A one-dimensional cluster A₃BC with contact forces

The real line holds three bosons A of mass 1, one particle B of mass 3 and one particle C of mass 9. H = Σpᵢ²/2mᵢ + Σgᵢⱼδ(xᵢ − xⱼ) over ten pairs (ħ = 1), where g(AA) = −1, g(AB) = 0, g(AC) = −1 and g(BC) = −3. Is A₃BC stable, and where is the bottom E of its spectrum?

Decimal bounds, including those on the margin of stability, are rounded outwards (lower ones down, upper ones up). Percentages come from the printed bounds.

A pair of reduced mass μ has the cusp exp(−κ|x|), with κ = −μg: κ(AA) = 1 × 1/2 = 1/2, κ(AB) = 0 × 3/4 = 0, κ(AC) = 1 × 9/10 = 9/10 and κ(BC) = 3 × 9/4 = 27/4. So A₂ is bound at −½ × 1/2 × 1 = −1/4, AC is bound at −½ × 9/10 × 1 = −9/20 and BC is bound at −½ × 27/4 × 3 = −81/8.

Hall–Post: the internal kinetic energy is the sum of the pairs' relative ones with weights (mᵢ + mⱼ)/15, and each weight divides that pair's energy. That gives E ≥ −3 × (1/4)/(2/15) − 3 × (9/20)/(2/3) − (81/8)/(4/5) = −3249/160 ≥ −20.3063.

Barta: E is at least the least Hψ/ψ of any positive ψ. The product ψ of the ten cusps cancels every δ, and decays in each gap at the rate a = Σκ of the pairs spanning it. With vᵢ = −∂ᵢ ln ψ/mᵢ, the ten orderings up to reflection have
ordering | a | v | Hψ/ψ = −Σ½mv² | probability, rounded to sum to 1
AAABC | 19/10, 14/5, 27/10, 189/20 | −19/10, −9/10, 1/10, −9/4, 21/20 | −1477/100 | 0.1475
AAACB | 19/10, 14/5, 27/10, 27/4 | −19/10, −9/10, 1/10, −9/20, 9/4 | −268/25 | 0.2065
AABAC | 19/10, 14/5, 191/20, 189/20 | −19/10, −9/10, −9/4, 1/10, 21/20 | −1477/100 | 0.0417
AABCA | 19/10, 14/5, 191/20, 19/10 | −19/10, −9/10, −9/4, 17/20, 19/10 | −743/50 | 0.2074
AACAB | 19/10, 14/5, 173/20, 27/4 | −19/10, −9/10, −13/20, 19/10, 9/4 | −1351/100 | 0.0645
AACBA | 19/10, 14/5, 173/20, 19/10 | −19/10, −9/10, −13/20, 9/4, 19/10 | −1351/100 | 0.2290
ABAAC | 19/10, 173/20, 191/20, 189/20 | −19/10, −9/4, −9/10, 1/10, 21/20 | −1477/100 | 0.0135
ABACA | 19/10, 173/20, 191/20, 19/10 | −19/10, −9/4, −9/10, 17/20, 19/10 | −743/50 | 0.0672
ACAAB | 19/10, 191/20, 173/20, 27/4 | −19/10, −17/20, 9/10, 19/10, 9/4 | −743/50 | 0.0189
BAAAC | 27/4, 173/20, 191/20, 189/20 | −9/4, −19/10, −9/10, 1/10, 21/20 | −1477/100 | 0.0038
The least value, in AABCA, ABACA and ACAAB, proves E ≥ −743/50 = −14.8600. The probabilities go as 1/Πa, and averaging with their unrounded values gives E ≤ −12503/920 ≤ −13.5902.

The v need not be a gradient. Squaring ∂ᵢ + mᵢvᵢ proves E ≥ −max Σ½mv² whenever the separation speeds of two neighbours, before and after their exchange, add up to at least −2g: 2 for AA, 0 for AB, 2 for AC and 6 for BC. The optimum rounds to this, with v reversed and negated in mirror images.
ordering | v | Σ½mv²
AAABC | −2.11, −1.11, −0.11, −1.99, 1.04 | 13.6555
AAACB | −2.23, −1.23, −0.23, −0.44, 2.53 | 13.7419
AABAC | −1.98, −0.98, −2.06, −0.18, 1.04 | 13.6892
AABCA | −1.87, −0.87, −2.16, 0.85, 1.63 | 13.705
AACAB | −2.07, −1.07, −0.6, 1.61, 2.32 | 13.70455
AACBA | −1.93, −0.93, −0.65, 2.34, 1.63 | 13.738
ABAAC | −1.85, −2.11, −1.03, −0.03, 1.03 | 13.69435
ABACA | −1.73, −2.19, −0.9, 0.82, 1.76 | 13.6702
ACAAB | −1.9, −0.8, 0.73, 1.73, 2.19 | 13.64205
BAAAC | −2.15, −1.89, −0.89, 0.11, 1.01 | 13.71235
In AACBA, for instance, AA has 2 × 1 = 2, AC has 0.28 + 1.72 = 2 with ACABA, CB has 2.99 + 3.01 = 6 with AABCA and BA has −0.71 + 0.71 = 0 with AACAB. Hence E ≥ −13.7419.

For an upper bound, let the rate in a gap depend freely on the two groups that it separates: a = 1.9 for A–A₂BC, 7.2 for B–A₃C, 9.4 for C–A₃B, 2.9 for A₂–ABC, 8.7 for AB–A₂C, 9.4 for AC–A₂B and 3.1 for BC–A₃.
ordering | probability | v | Σ½mv² | contacts Σga
AAABC | 0.1366 | −1.9, −1, −0.2, −2.1, 47/45 | 13.85 | −1.9 − 2.9 − 28.2 = −33
AAACB | 0.1783 | −1.9, −1, −0.2, −41/90, 2.4 | 11.90 | −1.9 − 2.9 − 3.1 − 21.6 = −29.5
AABAC | 0.0450 | −1.9, −1, −13/6, 0, 47/45 | 14.26 | −1.9 − 9.4 = −11.3
AABCA | 0.2229 | −1.9, −1, −13/6, 5/6, 1.9 | 14.28 | −1.9 − 28.2 − 1.9 = −32
AACAB | 0.0635 | −1.9, −1, −29/45, 1.5, 2.4 | 13.94 | −1.9 − 2.9 − 8.7 = −13.5
AACBA | 0.2408 | −1.9, −1, −29/45, 34/15, 1.9 | 13.69 | −1.9 − 2.9 − 26.1 = −30.9
ABAAC | 0.0150 | −1.9, −34/15, −0.7, 0, 47/45 | 14.67 | −9.4 − 9.4 = −18.8
ABACA | 0.0743 | −1.9, −34/15, −0.7, 5/6, 1.9 | 14.69 | −9.4 − 1.9 = −11.3
ACAAB | 0.0196 | −1.9, −5/6, 0.7, 1.5, 2.4 | 14.94 | −1.9 − 9.4 − 8.7 = −20
BAAAC | 0.0040 | −2.4, −1.5, −0.7, 0, 47/45 | 14.92 | −8.7 − 9.4 − 9.4 = −27.5
The unrounded entries give E ≤ −13.6477, and sums of 3, 8 and 24 such functions, with identical particles told apart and then symmetrized, give −13.6571, −13.6709 and −13.6763 (3.2 s).

Against E ≤ −13.6763, relative gaps are 48% for Hall–Post, 8.7% for Barta and 0.23% for the unrounded v, whose bound is −13.7081 (70 ms). Uncertified, the optimum's multipliers (and the trial state) give probability 0.264 (0.253) to AACBA, 0.247 (0.235) to AABCA and 0.144 (0.162) to AAACB, the trial state's three likeliest orderings, while ⟨δ⟩ is 1.01 (1.00) for AA, 1.20 (1.21) for AB, 1.37 (1.37) for AC and 6.76 (6.75) for BC.

The same bound on the fragments gives thresholds of at least −11.6973 for A + A₂BC, −89/8 for BC + A₃, at least −10.8361 for A₂ + ABC, at least −3.5313 for B + A₃C, at least −1.5439 for AB + A₂C, at least −1.0001 for C + A₃B and at least −0.7001 for AC + A₂B. So A₃BC is stable, by at least 1.9790, or about 14% of |E|.